Band bottom of a body-centred tetragonal array of quantum dots with space group I4/mmm

A particle in the infinite continuum has H = −∇²/(4π²) + V. The cell is spanned by perpendicular vectors of lengths 1, 1 and 1.25, with the extra translation (1/2, 1/2, 1/2). With centres in fractional coordinates, V = −2.5 in a ball of radius 0.19 centred at (0, 0, 0); V = −5 in balls of radius 0.14 centred at (1/4, 1/4, 1/4), (1/4, 1/4, 3/4), (1/4, 3/4, 1/4) and (1/4, 3/4, 3/4); and V = 0 elsewhere. Bound its least energy E₀.

Bounds are rounded outwards (lower ones down, upper ones up), and each term in a sum's upper bound is rounded up. Percentage widths come from the printed numbers.

The balls fill f = 2×(4π/3)×0.19³/1.25 ≈ 0.04597 and 8×(4π/3)×0.14³/1.25 ≈ 0.07356 of the cell. So ⟨V⟩ ≈ −0.48273, its variance is σ² ≈ 1.893, and −5 ≤ E₀ ≤ −0.482. Wave vectors are listed in the reciprocal basis, so exp(2πi G·r) is periodic for integers G = (h, j, l) with h + j + l even, and |G|² = h² + j² + 0.64l². The ground state is periodic, and every wave but the constant has kinetic energy t = |G|² ≥ 1.64. Temple's bound fails, since 1.64 − 5 doesn't exceed ⟨V⟩. Capping all those t at 1.64 lowers H to 1.64 + V minus 1.64 times the projector on the constant. So E is a lower bound if 1.64 + V − E is positive, with harmonic mean at least 1.64. At E = −3.535 that mean is 1/(0.04597/2.675 + 0.07356/0.175 + 0.88047/5.175) ≈ 1.6456.

The Fourier coefficients are V(G) = Σ V f F S, where F = 3(sin x − x cos x)/x³ at x = 2π|G| × radius, and S is the mean of exp(−2πi G·r) over the centres. Let w sum |V(G)|² over a set of equivalent G, so that by Parseval the w total σ². Off the constant, H ≥ t − 5, so by the Schur complement any E below −3.36 with Σ w/(t − 5 − E) ≤ ⟨V⟩ − E is a lower bound. Try E = −3.388, with F and w calculated from unrounded values:

G | count | t | x | F | S | w | w/(t − 1.612) ≤
(1, 0, 1) | 8 | 1.64 | 1.53, 1.13 | 0.785, 0.879 | 1, 0 | 0.065103 | 2.3252
(1, 1, 0) | 4 | 2 | 1.69, 1.24 | 0.742, 0.854 | 1, 0 | 0.02913 | 0.0751
(0, 0, 2) | 2 | 2.56 | 1.91, 1.41 | 0.680, 0.815 | 1, −1 | 0.09841 | 0.1039
(2, 0, 0) | 4 | 4 | 2.39, 1.76 | 0.535, 0.723 | 1, −1 | 0.1672 | 0.0701
(1, 1, 2) | 8 | 4.56 | 2.55, 1.88 | 0.484, 0.689 | 1, 0 | 0.02476 | 0.0084
(2, 1, 1) | 16 | 5.64 | 2.84, 2.09 | 0.396, 0.626 | 1, 0 | 0.0331 | 0.0083
(2, 0, 2) | 8 | 6.56 | 3.06, 2.25 | 0.329, 0.576 | 1, 1 | 0.4988 | 0.1009
(1, 0, 3) | 8 | 6.76 | 3.10, 2.29 | 0.315, 0.566 | 1, 0 | 0.0105 | 0.0021

The remaining 0.966, or 51% of σ², has t ≥ 8 and adds at most 0.1513. The total, 2.8453, is under ⟨V⟩ − E ≥ 2.9052, so E₀ ≥ −3.388, which beats −3.535.

Now keep all waves below t = Λ, and write [g] for a function's matrix in them. Schur's bound subtracts ([V²] − [V]²)/(Λ − 5 − E) from [V]. Capping the kinetic energy at Λ replaces [V] by [1/(Λ + V − E)]⁻¹ − Λ + E, since a positive g is at least [1/g]⁻¹. Either way, E is a lower bound if t plus that matrix has no eigenvalue below E.

waves | Λ | Ritz (upper) | Schur | capped | width/(⟨V⟩ − E₀) | time
1 | 1.64 | −0.48 | −3.92 | −3.54 | 647% | 6 ms
15 | 4 | −0.57 | −2.49 | −1.96 | 294% | 7 ms
59 | 8 | −0.78 | −1.46 | −1.19 | 87% | 13 ms
161 | 16 | −0.922 | −1.052 | −1.022 | 21% | 46 ms
395 | 29 | −0.951 | −0.989 | −0.986 | 7.4% | 0.2 s
1001 | 52.8 | −0.956 | −0.972 | −0.971 | 3.2% | 2.2 s

So −0.971 ≤ E₀ ≤ −0.956. The table's percentages take ⟨V⟩ − E₀ as 0.47327. From 161 waves on, the width falls about as Λ^−1.6. The Ritz state has kinetic energy 0.73, and 7.3% and 30% of its weight in the two sets of balls, which fill 4.6% and 7.4%.

Second-order perturbation theory has Σw/t ≈ 0.0397 + 0.0146 + 0.0384 + 0.0418 + 0.0054 + 0.0059 + 0.0760 + 0.0016, plus at most 0.1208. Its energy, in [−0.827, −0.706], is provably too high.

At other strengths:

V scaled by | ⟨V⟩ | capped, one wave | E₀ from 395 waves
−1 | 0.483 | 0.139 | [0.2947, 0.3025]
0.25 | −0.121 | −0.267 | [−0.1413, −0.1401]
1 | −0.483 | −3.535 | [−0.986, −0.951]
4 | −1.931 | −18.492 | [−12.52, −12.00]